Charge transfer with three strictly correlated electrons on 8 sites of a square lattice

A finite lattice model has three electrons, at most one per site. The sites are A (0,0), B (0,1), C (1,1), D (2,1), E (0,2), F (1,2), G (2,2), H (3,2):

  A
  B C D
  E F G H

The Coulomb pair energy 36/r is rounded to w = 36, 25, 18, 16, 13, 12, 11, 10 at squared distances r² = 1, 2, 4, 5, 8, 9, 10, 13. For 0 ≤ x ≤ 0.6 the mean occupations are ρ = A 0.5, B 0.3, C 0.3, D 0.7 − x, E 0.1 + x, F 0.5, G 0.6 − x, H x. A plan is a mixture of configurations (lists of occupied sites) with these means, and V(x) is the least mean repulsion of any plan.

The pair energies are
   B  C  D  E  F  G  H
A 36 25 16 18 16 13 10
B    36 18 36 25 16 11
C       36 25 36 25 16
D          16 25 36 25
E             36 18 12
F                36 18
G                   36

Lower bounds. For a potential u on the sites, let c be the least of repulsion minus summed u over the 56 configurations. Averaging over a plan gives V(x) ≥ c + Σ u_i ρ_i(x), a line of slope u_E + u_H − u_D − u_G. Each u below is optimal at the stated x, and a configuration that attains c is in brackets.
1. At x = 0, u = (0, 11, 32, 28, 5, 34, 36, 9) has c = 63 − 68 = −5 (ACG) and Σuρ = 71.6 − 50x, so V ≥ 66.6 − 50x.
2. At x = 0.6, u = (15, 25, 28, 10, 26, 30, 9, 0) has c = 68 − 69 = −1 (ACE) and Σuρ = 53.4 + 7x, so V ≥ 52.4 + 7x.
3. Lines 1 and 2 cross at x ≈ 0.25, where u = (0, 11, 19, 14, 5, 14, 15, 0) has c = 63 − 34 = 29 (ACG) and Σuρ = 35.3 − 24x, so V ≥ 64.3 − 24x.
4. Lines 1 and 3 cross at x ≈ 0.09, where u = (0, 11, 27, 23, 5, 29, 31, 9) has c = 63 − 58 = 5 (ACG) and Σuρ = 61.1 − 40x, so V ≥ 66.1 − 40x.
5. Lines 2 and 3 cross at x ≈ 0.38, where u = (15, 26, 32, 14, 18, 25, 13, 0) has c = 68 − 65 = 3 (ACE) and Σuρ = 56.8 − 9x, so V ≥ 59.8 − 9x.
6. Lines 3 and 4 cross at x ≈ 0.11, where u = (0, 11, 19, 15, 5, 15, 17, 1) has c = 63 − 36 = 27 (ACG) and Σuρ = 37.7 − 26x, so V ≥ 64.7 − 26x.
7. Lines 2 and 5 cross at x ≈ 0.46, where u = (15, 26, 32, 14, 27, 34, 13, 0) has c = 68 − 74 = −6 (ACE) and Σuρ = 62.2, so V ≥ 56.2.
8. Lines 2 and 7 cross at x ≈ 0.54, where u = (15, 25, 31, 13, 26, 33, 12, 0) has c = 68 − 72 = −4 (ACE) and Σuρ = 59.7 + x, so V ≥ 55.7 + x.

Upper bounds. At both ends, and wherever the highest line changes, a plan attains it:
x = 0: 0.4 ADF + 0.3 BDG + 0.1 ACG + 0.1 CEG + 0.1 CFG costs 0.4·57 + 0.3·70 + 0.1·63 + 0.1·68 + 0.1·97 = 66.6.
Lines 1 and 4, x = 0.5/10 = 0.05: 0.35 ADF + 0.25 BDG + 0.15 CEG + 0.1 ACG + 0.05 AFG + 0.05 BDF + 0.05 CFH costs 0.35·57 + 0.25·70 + 0.15·68 + 0.1·63 + 0.05·65 + 0.05·68 + 0.05·70 = 64.1.
Lines 4 and 6, x = 1.4/14 = 0.1: 0.4 ADF + 0.2 BDG + 0.2 CEG + 0.1 ACG + 0.1 BFH costs 0.4·57 + 0.2·70 + 0.2·68 + 0.1·63 + 0.1·54 = 62.1.
Lines 6 and 3, x = 0.4/2 = 0.2: 0.3 ADF + 0.2 CEG + 0.1 ACG + 0.1 AEG + 0.1 BDF + 0.1 BDH + 0.1 BFH costs 0.3·57 + 0.2·68 + 0.1·63 + 0.1·49 + 0.1·68 + 0.1·54 + 0.1·54 = 59.5.
Lines 3 and 5, x = 4.5/15 = 0.3: 0.2 ADF + 0.2 AEG + 0.2 BDF + 0.2 CEH + 0.1 ACG + 0.1 BFH costs 0.2·57 + 0.2·49 + 0.2·68 + 0.2·53 + 0.1·63 + 0.1·54 = 57.1.
Lines 5 and 7, x = 3.6/9 = 0.4: 0.2 ADF + 0.2 AEG + 0.2 BFH + 0.2 CEH + 0.1 ACE + 0.1 BDF costs 0.2·57 + 0.2·49 + 0.2·54 + 0.2·53 + 0.1·68 + 0.1·68 = 56.2.
Lines 7 and 8, x = 0.5: 0.3 BFH + 0.2 CEH + 0.1 ACE + 0.1 ADE + 0.1 ADF + 0.1 AEF + 0.1 AEG costs 0.3·54 + 0.2·53 + 0.1·68 + 0.1·50 + 0.1·57 + 0.1·70 + 0.1·49 = 56.2.
Lines 8 and 2, x = 3.3/6 = 0.55: 0.3 BFH + 0.2 CEH + 0.15 ADE + 0.15 AEF + 0.1 ACE + 0.05 AEG + 0.05 AFH costs 0.3·54 + 0.2·53 + 0.15·50 + 0.15·70 + 0.1·68 + 0.05·49 + 0.05·44 = 56.25.
x = 0.6: 0.3 BFH + 0.2 AEF + 0.2 CEH + 0.1 ACE + 0.1 ADE + 0.1 AEH costs 0.3·54 + 0.2·70 + 0.2·53 + 0.1·68 + 0.1·50 + 0.1·40 = 56.6.
Mixing neighbouring plans attains it in between, so V is exact throughout. Its greatest sag below its end-to-end chord is 4.5, and relative to that the largest gap was 93% with 2 lines, 28% with 3 or 4, 13% with 5 or 6 and 0.95% with 7.

At a kink two potentials are optimal, so their difference stops a combination of counts n from fluctuating:
x | slope | in every optimal plan
0.05 | −50 → −40 | n(ABEH) = 1
0.1 | −40 → −26 | 4n(ABE) − 3n(FG) = 1
0.2 | −26 → −24 | 2n(G) + n(DFH) = 2
0.3 | −24 → −9 | 15n(AB) + 13n(CE) + 11n(F) − 2n(G) = 26, and also n(DGH) = 1
0.4 | −9 → 0 | n(EF) = 1
0.5 | 0 → 1 | n(AH) = 1
0.55 | 1 → 7 | n(ABEH) = 2
For any bias b between −24 and −9, V(x) − bx is least at x = 0.3.